Eleven strictly correlated electrons in a dome-shaped cloud with an exponential core

In continuous three-dimensional space, eleven electrons have a density ρ that is the sum of a part ∝ exp(−2r), holding 8, and a part ∝ (1 − r²/100)^(3/2) for r < 10, holding 3. Pairs at distance d repel with w = 1/d. V is the least mean repulsion of any plan, a joint distribution of the 11 positions with density ρ.

Bounds on V are rounded outwards (lower ones down, upper ones up), and percentages come from the printed numbers unless stated otherwise. Each ⟨1/r⟩_k is rounded up.

A simple plan puts electron k in the k-th concentric shell of unit charge, in a random direction. By Newton's theorem it sees the inner ones as central charges, so V ≤ Σ(k − 1)⟨1/r⟩_k ≤ 1·1.37 + 2·1.03 + 3·0.829 + 4·0.687 + 5·0.571 + 6·0.467 + 7·0.362 + 8·0.247 + 9·0.170 + 10·0.128 ≤ 21.7.

Upper bounds. The mean number N(r) within r is 1, 2, … at r = 0.610, 0.862, 1.09, 1.33, 1.60, 1.93, 2.40, 3.29, 5.04, 6.82. Cut ρ into 2200 thin shells of equal weight, deal them into 200 equally likely configurations, optimize each one's angles and rotate it at random. Placing electrons at N(r) = t, 1 + t, 2 + t, … for 0 < t < 1 gives V ≤ 18.6222, the zigzag t, 2 − t, 2 + t, 4 − t, 4 + t, … gives 18.5416, and annealing the deal gives 18.5293 (9 s).

Lower bounds. Suppose w ≥ g = u(r) + u(r′) + Σ_{l≤L} K_l(r, r′) P_l(cos θ) at all radii and mutual angles θ, where each kernel K_l is positive semidefinite. Summed over all pairs and self-pairs, its term is a sum of squared multipole moments, which average at least those of ρ (zero for l > 0). So V ≥ 10∫ρu + ½∬ρρK₀ − ½Σ∫ρK_l(r, r). A semidefinite program finds g in 20 radial splines, and interval arithmetic checks it everywhere, lowering it slightly where needed. Gaps to the best plan are relative to its repulsion:
L | unknowns | V ≥ | gap | time | g at r = r′ = 1.8
0 | 210 | 14.7536 | 20% | 5 s | 0.278
1 | 420 | 18.1254 | 2.2% | 7 s | 0.387 + 0.144 cos θ
2 | 630 | 18.4880 | 0.22% | 6 s | 0.419 + 0.193 cos θ + 0.052 P₂
3 | 840 | 18.5177 | 0.063% | 7 s | 0.434 + 0.221 cos θ + 0.081 P₂ + 0.018 P₃
4 | 1050 | 18.5178 | 0.062% | 9 s | 0.433 + 0.221 cos θ + 0.081 P₂ + 0.018 P₃
Terms of g under 0.0005 in size are left out.

So 18.5178 ≤ V ≤ 18.5293. What follows is uncertified. In the best plan, multipole fluctuations account for 9% of the unrounded gap (l = 1), 14% (l = 2) and 14% (l = 3). The rest is any other l, w − g on the plan's pairs, and discretization.

The bound's derivative approximates the Kantorovich potential v = δV/δρ; a trap −v would balance the repulsion. The last three columns are averages over the best plan, for an electron at r and for the count within r:
r | N(r) | ρ | v − v(8.6) | r² × outward force | distance to nearest neighbour | count's variance
0.31 | 0.20 | 1.4 | 5.04 | 0.10 | 1.1 | 0.16
0.48 | 0.59 | 0.98 | 4.83 | 0.32 | 1.1 | 0.24
0.79 | 1.70 | 0.53 | 4.33 | 1.05 | 1.2 | 0.33
1 | 2.60 | 0.35 | 3.97 | 1.71 | 1.2 | 0.45
1.3 | 3.87 | 0.19 | 3.47 | 2.67 | 1.4 | 0.11
1.6 | 5.00 | 0.11 | 3.03 | 3.53 | 1.5 | 0.32
1.9 | 5.92 | 0.059 | 2.64 | 4.28 | 1.7 | 0.66
2.5 | 7.15 | 0.019 | 2.03 | 5.52 | 2.0 | 0.13
3.6 | 8.22 | 0.0039 | 1.28 | 6.97 | 2.8 | 0.24
5.6 | 9.31 | 0.0014 | 0.536 | 8.19 | 4.7 | 0.23
7.6 | 10.41 | 0.00067 | 0.137 | 8.78 | 6.4 | 0.24
8.6 | 10.81 | 0.00032 | 0 | 8.96 | 7.4 | 0.15

How closely the rounded series for g follow w at r = r′ = 1.8:
θ | w | L = 1 | L = 2 | L = 4
15° | 2.128 | 0.526 | 0.652 | 0.734
30° | 1.073 | 0.512 | 0.619 | 0.681
45° | 0.726 | 0.489 | 0.568 | 0.606
60° | 0.556 | 0.459 | 0.509 | 0.526
75° | 0.456 | 0.424 | 0.448 | 0.452
90° | 0.393 | 0.387 | 0.393 | 0.393
105° | 0.350 | 0.350 | 0.348 | 0.350
120° | 0.321 | 0.315 | 0.316 | 0.320
150° | 0.288 | 0.262 | 0.284 | 0.286
180° | 0.278 | 0.243 | 0.278 | 0.275

Each program's dual is a relaxed pair distribution. In any plan 11 + 2⟨Σ_{i<j} P_l(cos θ)⟩ is a mean square, but these distributions need to keep it nonnegative only for l ≤ L:
l | L = 1 | L = 2 | L = 4 | plan
1 | 0.1 | 0.2 | 0.3 | 0.2
2 | −37 | 1.2 | 0.7 | 0.2
3 | 22 | −19 | 5 | 6
4 | 42 | 43 | 30 | 34
5 | −1.6 | −5 | 5 | 3
6 | −6 | 27 | 12 | 13

Some of the plan's configurations, as radii and angles from the outermost, with their repulsion before rounding:
6.3 at 0°, 5.5 at 121°, 5.1 at 119°, 3.2 at 99°, 1.7 at 61°, 1.6 at 60°, 1.5 at 137°, 1.1 at 39°, 1.1 at 120°, 1.0 at 118°, 0.24 at 72°: repulsion 18.6
8.6 at 0°, 5.0 at 122°, 4.6 at 119°, 2.9 at 103°, 1.9 at 103°, 1.7 at 48°, 1.7 at 44°, 1.1 at 135°, 1.0 at 131°, 0.84 at 68°, 0.36 at 65°: repulsion 18.5
9.0 at 0°, 5.3 at 128°, 4.3 at 116°, 2.7 at 101°, 2.1 at 99°, 1.8 at 53°, 1.6 at 38°, 1.1 at 141°, 0.96 at 126°, 0.73 at 71°, 0.45 at 68°: repulsion 18.5
8.2 at 0°, 6.8 at 143°, 3.4 at 108°, 2.6 at 97°, 2.2 at 92°, 2.0 at 69°, 1.4 at 21°, 1.3 at 159°, 0.82 at 110°, 0.71 at 81°, 0.52 at 75°: repulsion 18.5
8.1 at 0°, 6.8 at 142°, 3.5 at 109°, 2.5 at 95°, 2.4 at 93°, 2.0 at 69°, 1.4 at 22°, 1.3 at 159°, 0.84 at 111°, 0.63 at 80°, 0.58 at 78°: repulsion 18.5